The saturation field of the Hubbard model on the Lieb lattice

Spin-½ electrons move on an infinite two-dimensional lattice with sites A, B and C in each cell. Each cell's bonds, with the far end's cell offset in brackets, are A–B, A–C, B–A(1,0), C–A(0,1). Coordination numbers are 4 for A, and 2 for B and C.

  H = −Σ_bonds t T_ij + Σ_sites (U/2) q_i²,

with T_ij = Σ_σ (c†_iσ c_jσ + h.c.) and q_i = n_i − 1. Here t = 1 and U = 6. There is n = 1 electron per site. A field adds −ω times the total Sᶻ. What is the least ω = ω_c at which the state with all spins up is a ground state?

Bounds are rounded outwards (lower ones down, upper ones up), and Lanczos's values of Δ up. Percentages come from the printed bounds.

A lower bound on ω_c. The polarized state cannot hop, and is an eigenstate of H with energy 0 per site. If one flipped spin changes H by Δ, a dilute gas of them wins for ω < −Δ. Apply 2 S⁻_A − S⁻_B − S⁻_C, summed over the cells R with phase exp(ik·R) at k = (0, 0). Lanczos's recursion from this state has the diagonal elements 0, 6, 6, 6, 6 and squared couplings 12, 8, 6, 38/3. Two vectors give Δ = 3 − √(9 + 12) ≤ −1.5825, and further ones −1.7779, −1.8009 and −1.8078.
A larger basis has every configuration, up to translation, that H reaches in a few steps from a flip within one site. With 131 of them, the lowest Δ is about −1.809 at k = (0, 0), −1.713 at (0, π/2), −1.600 at (0, π), −1.713 at (π/3, π/3), −1.462 at (2π/3, 2π/3), −1.461 at (π, π/2) and −1.252 at (π, π). At k = (0, 0) the proved bounds are:
steps | configurations | ω_c is at least
1 | 11 | 1.5825
2 | 27 | 1.7779
3 | 51 | 1.8017
4 | 91 | 1.8078
6 | 191 | 1.8088
Going on to 707 configurations adds nothing at this precision.
The flip can also fall apart. A hole at k = (0, 0) changes H by at most 0.1716, and a distant down electron at k = (0, 0) by at most 0.1716, which together prove nothing.

An upper bound. Spread the terms of one cell of H − ωSᶻ over equivalent places in a cluster operator h. The whole is then a positive sum of symmetric copies of h, so if all spins up is lowest in each, it is an exact ground state. The table has the least ω for which this was proved, with each type of term's total shared equally and with the shares optimized. The equivalent sites are B ~ C. Sites are named by position, so B10 is site B of cell (1,0).
row | sites | bonds | equal weights | optimized | excess over 1.8088 | seconds
(a) | A00 B00 | 1 | 3.404 | 3.404 | 88% | <0.1
(b) | A00 B00 C00 | 2 | 2.971 | 2.971 | 64% | <0.1
(c) | A00 B00 A10 | 2 | 2.670 | 2.670 | 48% | <0.1
(d) | B01 C10 A11 B11 | 3 | 2.670 | 2.670 | 48% | <0.1
(e) | A00 B00 C00 A01 | 3 | 3.115 | 2.444 | 35% | 0.1
(f) | B01 C10 A11 B11 C11 | 4 | 2.444 | 2.444 | 35% | 0.1
(g) | A01 B01 C10 A11 B11 C11 | 5 | 3.417 | 2.138 | 18% | 0.4
(h) | B00 B01 A10 B10 C10 A11 B11 | 6 | 2.651 | 2.187 | 21% | 2
(i) | A01 B01 A10 C10 A11 B11 C11 | 6 | 3.752 | 2.038 | 13% | 2

Row (a), with sites numbered from 1 as listed, has bonds 12. At ω = 3.41, take
  h = −4 T_12 + 3 q_1² + 6 q_2² − 3.41 Sᶻ_1 − 6.82 Sᶻ_2.
All spins up has −5.115. With Sᶻ lower by ½, 1, 3/2, … the lowest levels exceed that by about 2.42, 0.009, 8.12, 10.23. So ω_c ≤ 3.41. The table's 3.404 has a separate certificate, not shown, with less rounded coefficients.

Row (b) has bonds 12 13. At ω = 2.98, take
  h = −4(T_12 + T_13)/2 + 3 q_1² + 6(q_2² + q_3²)/2 − 2.98 Sᶻ_1 − 5.96(Sᶻ_2 + Sᶻ_3)/2.
All spins up has −4.47. The levels exceed that by about 1.66, 0.009, 3.24, 2.99, 7.62, 8.94. So ω_c ≤ 2.98. The table's 2.971 has a separate certificate.

Row (e) has bonds 12 13 34. At ω = 2.45, take
  h = −0.846 T_12 − 2 T_13 − 1.154 T_34 + 3.118 q_1² − 0.118 q_4² + 0.597 q_2² + 5.403 q_3² − 1.741 Sᶻ_1 − 0.709 Sᶻ_4 − 1.04 Sᶻ_2 − 3.86 Sᶻ_3.
All spins up has −3.675. The levels exceed that by about 0.02, 0.004, 0.20, 0.46, 1.66, 2.08, 6.40, 7.35. So ω_c ≤ 2.45. The table's 2.444 has a separate certificate.

Row (g) has bonds 12 24 34 45 46. At ω = 2.14, take
  h = −0.778 T_12 − 1.43 T_24 − 1.792(T_34 + T_45 + T_46)/3 − 0.084 q_1² + 3.084 q_4² + 4.191 q_2² + 1.809(q_3² + q_5² + q_6²)/3 − 0.43 Sᶻ_1 − 1.71 Sᶻ_4 − 2.414 Sᶻ_2 − 1.866(Sᶻ_3 + Sᶻ_5 + Sᶻ_6)/3.
All spins up has −3.21. The levels exceed that by about 0.001, 0.001, 0.08, 0.23, 0.64, 0.78, 1.21, 1.34, 2.57, 2.94, 5.85, 6.42. So ω_c ≤ 2.14. The table's 2.138 has a separate certificate.

Row (i) is best, and equal weights reach only 2.444. Result: 1.8088 ≤ ω_c ≤ 2.038. So no larger complex can lie more than 0.2292 per flip below the best of the trial states. The upper bound comes from row (i), by a separate certificate that is not shown.